A two-dimensional acceptor with heavy–light hole mixing

In effective atomic units H = ½p² + 0.1[(p_x² − p_y²)σ_x + 2p_xp_yσ_y] − ½σ_z − 1/r, with Pauli matrices σ for the two hole subbands. Enclose E, the lowest level with F_z = L_z + σ_z = 0, in the 2D continuum.

Bounds are rounded outwards (lower ones down, upper ones up), and each ε up to which W ≥ 0 is proved is rounded down. Gaps and percentages come from the printed numbers.

The bands' inverse masses are 0.8 and 1.2. At p = 0 the states σ_z = 1, −1 have energies −0.5 and 0.5, so the lowest edge is E₀ = −0.5. The kinetic energy is ½p·Gp for a 4×4 matrix G, whose symmetric choice has eigenvalues 0.6, 1 (×2) and 1.4. The momenta commute, so 0.2iε_abσ_z can be added to G_ab for free, which makes them 0.8 (×3) and 1.6.

The kinetic energy is at least 0.4p², and the sector's lowest Coulomb level has n = 3/2, so E ≥ −1/(2·0.8·1.5²) − 0.5 ≥ −0.7778. From above, the trial function r e^(−λr) with n, m, spin = 3/2, −1, ↑ has ⟨H⟩ = 0.5λ² − (2/3)λ − 0.5, and λ = 0.67 gives E ≤ −0.7222.

To prove E ≥ ε, show that H − ε has no negative eigenvalue. For a share t of the kinetic energy, write H − ε = [t(p² + λ²)/2 − 1/r] + W. The bracket is diagonal in the Sturmians, which are Coulomb functions with the common exponent λ and ⟨1/r⟩ = 1. Its entries are tλn − 1, with n = radial nodes + |m| + ½, so only the first few are negative. W is a sum of squares ‖Xψ‖². Projecting each Xψ on a few Sturmians can only lower it, and leaves a finite matrix (Bazley–Fox).

Take t = 0.79, λ = 0.85 and ε = −0.7854, so that W = ½p·(G − 0.79)p + diag(0.0000125, 1.0000125). Drop the last term, which is positive. Let c₁ to c₈ be ψ's coefficients on (n, m, spin) = (3/2, 1, ↓), (3/2, −1, ↑), (5/2, 1, ↓), (5/2, −1, ↑), (7/2, 1, ↓), (7/2, −1, ↑), (9/2, 1, ↓), (9/2, −1, ↑). The bracket is nonnegative on all others, and on these it gives
  0.00725c₁² + 0.00725c₂² + 0.67875c₃² + 0.67875c₄² + 1.35025c₅² + 1.35025c₆² + 2.02175c₇² + 2.02175c₈².
Projected on n ≤ 7/2, the term in p·(G − t)p adds
  0.1337(c₁ + 0.9539c₂ + 0.5737c₃ + 0.5507c₄ − 0.009087c₅ − 0.005027c₇)²
  + 0.01204(c₂ + 0.03888c₃ + 0.5366c₄ + 0.09622c₅ − 0.1009c₆ + 0.05324c₇ − 0.05581c₈)²
  + 0.1773(c₃ + 0.9587c₄ + 0.6956c₅ + 0.6781c₆ − 0.008905c₇ + 1.473e-4 c₈)²
  + 0.01435(c₄ + 0.1385c₅ + (39√2/98)c₆ + 0.1073c₇ − (√30/49)c₈)²
  + 0.2192(c₅ + 0.9709c₆ + (√15/5)c₇ + 0.7521c₈)²
  + 0.01256(c₆ + (√15/5)c₈)²
  + 0.08713(c₇ + (40/41)c₈)²
  + 0.004198(c₈)².
The sum has the diagonal 0.141, 0.141, 0.900, 0.900, 1.66, 1.66, 2.24, 2.24. Eliminating c₈ down to c₁ gives the pivots 2.24, 2.22, 1.63, 1.59, 0.885, 0.841, 0.130, 0.025. With no negative pivots, E ≥ −0.7854.

Now every square is projected on n ≤ N + 1. The upper bound is Rayleigh–Ritz's on n ≤ N, with its own λ, and both are checked in interval arithmetic.
N | functions | λ | t | lower | upper | gap/binding | seconds, given λ
3/2 | 2 | 0.75 | 0.798 | −0.72701 | −0.7240 | 0.013 | 0.06
5/2 | 4 | 0.75 | 0.798 | −0.726599 | −0.72618 | 0.0018 | 0.05
7/2 | 6 | 0.75 | 0.799 | −0.726532 | −0.726484 | 2.1e-4 | 0.05
11/2 | 10 | 0.75 | 0.799 | −0.7265210 | −0.7265181 | 1.3e-5 | 0.05
15/2 | 14 | 0.75 | 0.799 | −0.72652017 | −0.72651981 | 1.6e-6 | 0.05
21/2 | 20 | 0.75 | 0.799 | −0.72651994 | −0.72651981 | 5.7e-7 | 0.07
The binding energy obeys 0.22651981 ≤ E₀ − E ≤ 0.22651994, and relative gaps use its lower end. The earlier lower bounds fall short of the best upper one by 23% (heaviest mass) and 26% (the worked projection).

At N = 11/2 and λ = 0.75, a small t leaves more Sturmians with tλn < 1, and a large t makes W ≥ 0 fail sooner:
t | 1/(tλ) | W ≥ 0 is proved up to ε = | lower
0.08 | 16.7 | −0.5225 | none found
0.2 | 6.67 | −0.5563 | −0.7277
0.4 | 3.33 | −0.6125 | −0.72705
0.79 | 1.69 | −0.7222 | −0.7265291
0.799 | 1.67 | −0.7248 | −0.7265210

The best Ritz function's moments (uncertified), with the first trial's in brackets, are ⟨1/r⟩ ≈ 0.460 (0.447), ⟨r⟩ ≈ 2.92 (2.99), ⟨p²⟩ ≈ 0.479 (0.449) and ⟨σ_z⟩ ≈ 0.993 (1.00).

Varying the coefficient of −σ_z:
coefficient of −σ_z | E₀ | binding at least | at most
0 | 0 | 0.27777 | 0.27778
0.25 | −0.25 | 0.22993 | 0.22994
0.5 | −0.5 | 0.22651 | 0.22652
1 | −1 | 0.22456 | 0.22458
2 | −2 | 0.22347 | 0.22349

The sector's lowest level of H + gσ_z is concave in g, and its slope is the mean ⟨σ_z⟩. So the chords between lower bounds at ±g and E ≤ −0.72651981 enclose that mean.
g | lower at g | lower at −g | mean ≥ | ≤
0.1 | −0.62742173 | −0.82589572 | 0.9909 | 0.9938
0.01 | −0.71659508 | −0.73644849 | 0.99247 | 0.99287
0.002 | −0.72453475 | −0.72850627 | 0.99253 | 0.99323